Weighted Anderson clusters for a spin-(½, 1, ½) Heisenberg strip with three sites, one triangle and two squares per cell

Each cell n ∈ ℤ has spins aₙ, bₙ and cₙ of lengths ½, 1 and ½ (ħ = 1), and

H = Σₙ [aₙ·bₙ + bₙ·cₙ + aₙ·cₙ + bₙ·bₙ₊₁ + cₙ·aₙ₊₁ + cₙ·aₙ₊₂].

Bound the ground-state energy per cell, e, by sharing each coupling among its copies in a finite cluster, equally and then optimally.

Gaps come from the printed, rounded bounds.

If the translates of K add up to H, then e is at least K's lowest level. All bounds are verified and rounded outwards. On the consecutive sites b₁, c₁, a₂, b₂, c₂, a₃ (written b₁…a₃), equal shares give

K = a₂·b₂ + (1/2) (b₁·c₁ + b₂·c₂ + c₁·a₂ + c₂·a₃) + a₂·c₂ + b₁·b₂ + c₁·a₃.

The sectors of K begin at −3.8972 for total spin 0 (6 multiplets), −3.403 for 1 (13), −2.085 for 2 (11), −0.144 for 3 (5) and 2.75 for 4 (1). So e ≥ −3.898.

The lowest multiplet has ⟨b₁·c₁⟩ = −0.50 and ⟨b₂·c₂⟩ = 0.30; ⟨c₁·a₂⟩ = −0.30 and ⟨c₂·a₃⟩ = −0.44. To first order, moving part of a positive coupling to a copy with a higher mean raises the level. Optimizing and rounding gives

K = a₂·b₂ + b₂·c₂ + a₂·c₂ + b₁·b₂ + 0.75 c₁·a₂ + 0.25 c₂·a₃ + c₁·a₃.

The sectors of K begin at −3.673 for total spin 0, −3.585 for 1, −2.350 for 2, −0.309 for 3 and 2.75 for 4. So e ≥ −3.673. This cluster's −3.672 in the table below uses the shares before rounding.

Matrix-product states of bond dimension χ give e ≤ −2.413 (χ = 2), −2.672 (χ = 4), −2.769 (χ = 8), −2.806 (χ = 16), −2.826 (χ = 32) and −2.827 (χ = 48). For 8 of the 16 clusters tried, picked by their results, the table has the lower bound with equal shares, that level's total spin, and the bound with optimized shares. A gap is the distance to −2.827 as a fraction of |e| ≈ 2.827.

cluster | spins | states | equal shares | total spin | gap | optimized | gap | time
b₁…a₃ | 6 | 144 | −3.898 | 0 | 38% | −3.672 | 30% | 0.03 s
b₁…b₃ | 7 | 432 | −3.252 | 1 | 15% | −3.186 | 13% | 0.06 s
c₁…a₄ | 8 | 576 | −3.509 | 0 | 24% | −3.486 | 23% | 0.1 s
a₁…b₃ | 8 | 864 | −3.212 | ½ | 14% | −3.061 | 8.3% | 0.1 s
b₁…c₃ | 8 | 864 | −3.212 | ½ | 14% | −3.061 | 8.3% | 0.1 s
b₁…a₄ | 9 | 1728 | −3.136 | 1 | 11% | −3.042 | 7.6% | 0.3 s
a₁…a₄ | 10 | 3456 | −3.170 | ½ | 12% | −3.023 | 6.9% | 0.5 s
a₁…b₄ | 11 | 10368 | −3.127 | ½ | 11% | −2.983 | 5.5% | 1 s

So −2.983 ≤ e ≤ −2.827. The lower bound comes from the row a₁…b₄, by a separate certificate that is not printed. Optimized, a₁…b₃ already beats the −3.127 of eleven spins with equal shares.

On a₁…b₄, the rounded shares below, listed from left to right, prove e ≥ −2.984. This cluster's −2.983 in the table above uses the shares before rounding. At the optimum, some state of the lowest level gives all copies of a term one mean. The means are uncertified.

term | copies' means at equal shares | new shares | common mean at the optimum | trial state
aₙ·bₙ | −0.72, −0.41, 0.08, −0.56 | 0.14, 0.31, 0.47, 0.08 | −0.348 | −0.354
bₙ·cₙ | −0.41, 0.05, −0.56 | 0.32, 0.44, 0.24 | −0.341 | −0.354
aₙ·cₙ | 0.06, −0.35, −0.27 | 0.35, 0.35, 0.3 | −0.171 | −0.149
bₙ·bₙ₊₁ | −1.50, −1.20, −1.53 | 0.28, 0.47, 0.25 | −1.376 | −1.268
cₙ·aₙ₊₁ | −0.43, −0.43, −0.40 | 0.42, 0.53, 0.05 | −0.466 | −0.534
cₙ·aₙ₊₂ | −0.42, −0.38 | 0.65, 0.35 | −0.281 | −0.168

Periodic rings have the uncertified energies per cell −2.5273 for 3 cells (above [−2.983, −2.827]) and −2.9284 for 4 (inside).

With coupling J on cₙ·aₙ₊₂, the cluster b₁…a₃ has these rounded best shares. The upper bounds use χ ≤ 16.

J | equal-share bound | shares of bₙ·cₙ | cₙ·aₙ₊₁ | e ≥ | e ≤
0.25 | −3.599 | 0, 1 | 0.5, 0.5 | −3.365 | −2.781
0.5 | −3.672 | 0, 1 | 0.5, 0.5 | −3.430 | −2.775
1.5 | −4.190 | 0, 1 | 0.75, 0.25 | −3.991 | −2.908
2 | −4.517 | 0, 1 | 0.5, 0.5 | −4.337 | −3.115